Sobolev's inequality for an ellipsoidal well

A particle in three dimensions has H = −∇² − λv (ħ²/2m = 1), with v = e^(−s) and s² = 2x² + 2xy + 3y² + 9z². Enclose the coupling λ* above which it binds.

Bounds are rounded outwards (lower ones down, upper ones up). Their gap and ratio come from the rounded numbers as printed.

Sobolev's inequality ∫|∇ψ|² ≥ 3(π/2)^(4/3)‖ψ‖₆² and Hölder's exclude binding while λ(∫v^(3/2))^(2/3) ≤ 3(π/2)^(4/3). The form s² has the matrix [[2, 1, 0], [1, 3, 0], [0, 0, 9]], with determinant 45 and trace 14. As ∫s²v^(3/2) ds = 16/27, ∫v^(3/2) = 4π·(16/27)/√45 = 64√5·π/405, and λ* ≥ 3(32805π²/65536)^(1/3) > 5.10.

For a trial function f(s), cut off far out, |∇s|² averages to a third of the trace. Here f = (1 − e^(−2s/3))/s has ∫s²f′² ds = 1/3 and ∫s²vf² ds = 8/35, so λ* ≤ (14/3)·(1/3)/(8/35) = 245/36 < 6.81.

So 5.10 ≤ λ* ≤ 6.81, a gap of 25% of the upper bound. The bounds' ratio is 1.34, of which a factor 1.31 is the arithmetic over the geometric mean of the matrix's eigenvalues.